Freezing one spin at a time: a lower bound for a C₁₃H₁₃ cation with one hexagon in the Hubbard model

The neutral parent is C₁₃H₁₃, with the SMILES [CH2]C=C(C=C)C(=C)c1ccccc1. Its 13 carbons, numbered in that order, have one π orbital each, and the 13 bonds are 1–2–3–4–5, 6–7, 8–9–10–11–12–13, 3–6, 6–8 and 8–13. The Hamiltonian is H = −t Σ hᵢⱼ + U Σ nᵢ↑nᵢ↓, where hᵢⱼ = Σσ (c†ᵢσ cⱼσ + h.c.) hops along a bond. Here t = 1 and U = 2, so energies are in units of t.

We bound E₀, the lowest energy of this finite lattice model with 12 π electrons, from below using only 13×13 matrices.

Bounds are rounded outwards (lower ones down, upper ones up), unless marked “about”. Gaps and percentages come from the printed numbers.

The Hückel levels are ±2.278, ±1.891, ±1.317, ±1 (twice), ±0.705 and 0, so 12 free electrons close a shell below a gap of 0.705. Minimizing the one-body part and the interaction separately gives about −16.38. From above, the best determinant found, which breaks spin symmetry with |n↑ − n↓| up to 0.35, gives −10.786 and a matrix-product state of bond dimension 200 gives E₀ ≤ −11.705, a correlation energy of 0.919.

Every multiplet has a state with six electrons of each spin. Write H = H↑ + H↓, where H↑ has the up spins' one-body terms and half of the interaction. The down electrons don't move in H↑ (a Falicov–Kimball model), so its minimum is found by freezing them on six atoms, raising those by 1, and filling the lowest six levels. H↓ has the same minimum. There are 1,716 patterns, in 636 symmetry classes, and all were bounded in interval arithmetic in 0.05 s. These are the lowest eight and the highest two. A bond is cut if just one of its ends holds a frozen electron.

frozen on | equivalent patterns | bonds cut | moving electrons there | energy ≥
{1, 3, 5, 7, 10, 12} | 1 | 10 | 1.53 | −6.2006
{1, 3, 5, 7, 8, 10} | 2 | 11 | 1.54 | −6.1959
{1, 3, 5, 7, 9, 11} | 2 | 10 | 1.58 | −6.1664
{1, 3, 5, 7, 9, 13} | 1 | 10 | 1.60 | −6.1579
{1, 5, 7, 8, 10, 12} | 1 | 10 | 1.54 | −6.1453
{1, 3, 5, 7, 8, 11} | 1 | 11 | 1.64 | −6.1375
{1, 3, 5, 7, 9, 12} | 2 | 10 | 1.64 | −6.1344
{1, 3, 5, 9, 11, 13} | 1 | 11 | 1.58 | −6.1246
{6, 8, 9, 10, 12, 13} | 1 | 4 | not unique | −5.3832
{8, 9, 10, 11, 12, 13} | 1 | 1 | not unique | −5.2330

With {1, 3, 5, 7, 10, 12} frozen, the filled levels are −2.070, −1.480, −1, −0.618 (twice) and −0.414, and the next is 1.000. Before rounding, the filled levels add up to the table's first energy, so E₀ ≥ 2×(−6.2006) = −12.4012. That closes 85% of the distance from −16.38 to the upper bound and leaves 76% of the correlation energy.

Nothing yet makes the frozen and the moving electrons share one density, as the two spins do at Sᶻ = 0 in any multiplet. Adding Σ wᵢ(nᵢ↑ − nᵢ↓) to H↑ and subtracting it from H↓ leaves H unchanged, and keeps the halves mirror images. A moving electron now pays wᵢ and a frozen one −wᵢ. The table gives mean densities per spin and atom for the pattern above, each rounded on its own, and tuned values of w, with w₁ = 0.

equivalent atoms | frozen | moving | trial state | w
1, 5 | 1 | 0.21 | 0.42 | 0
2, 4 | 0 | 0.69 | 0.46 | 0.08
3 | 1 | 0.28 | 0.38 | 0.03
6 | 0 | 0.66 | 0.46 | 0.08
7 | 1 | 0.20 | 0.42 | −0.02
8 | 0 | 0.48 | 0.50 | 0.08
9, 13 | 0 | 0.64 | 0.49 | 0.07
10, 12 | 1 | 0.31 | 0.50 | 0.08
11 | 0 | 0.67 | 0.49 | 0.07

lowest patterns now | bonds cut | filled levels' sum ≥ | Σw over the pattern | energy ≥
{1, 3, 5, 8, 10, 12} | 12 | −5.7297 | 0.27 | −5.9997
{1, 3, 5, 6, 10, 12} | 10 | −5.7268 | 0.27 | −5.9968
{1, 5, 6, 9, 11, 13} | 11 | −5.7060 | 0.29 | −5.9960
{1, 3, 5, 9, 11, 13} | 11 | −5.7560 | 0.24 | −5.9960
{1, 3, 5, 6, 9, 13} | 10 | −5.7444 | 0.25 | −5.9944
{1, 3, 4, 8, 10, 12} | 11 | −5.6425 | 0.35 | −5.9925

So E₀ ≥ 2×(−5.9997) = −11.9994, and the gap shrinks by 58%, to 32% of the correlation energy. For other U and electron numbers N the same steps give:

U | N | a lowest pattern at w = 0 | bonds cut | E₀ ≥ | with tuned w | E₀ ≤ (determinant)
−4 | 12 | {2, 4, 6, 9, 11, 13} | 13 | −32.667 | −32.375 | −30.042
0.5 | 12 | {1, 3, 5, 7, 10, 12} | 10 | −15.201 | −15.065 | −14.979
4 | 12 | {1, 3, 5, 7, 10, 12} | 10 | −10.005 | −9.459 | −6.896
8 | 12 | {1, 3, 5, 7, 10, 12} | 10 | −7.542 | −6.994 | −4.241
16 | 12 | {1, 3, 5, 7, 10, 12} | 10 | −5.702 | −5.256 | −2.998
2 | 10 | {1, 5, 6, 7, 9} | 6 | −12.664 | −12.273 | −11.050
2 | 14 | {2, 4, 6, 8, 9, 11, 13} | 10 | −10.402 | −10.000 | −8.786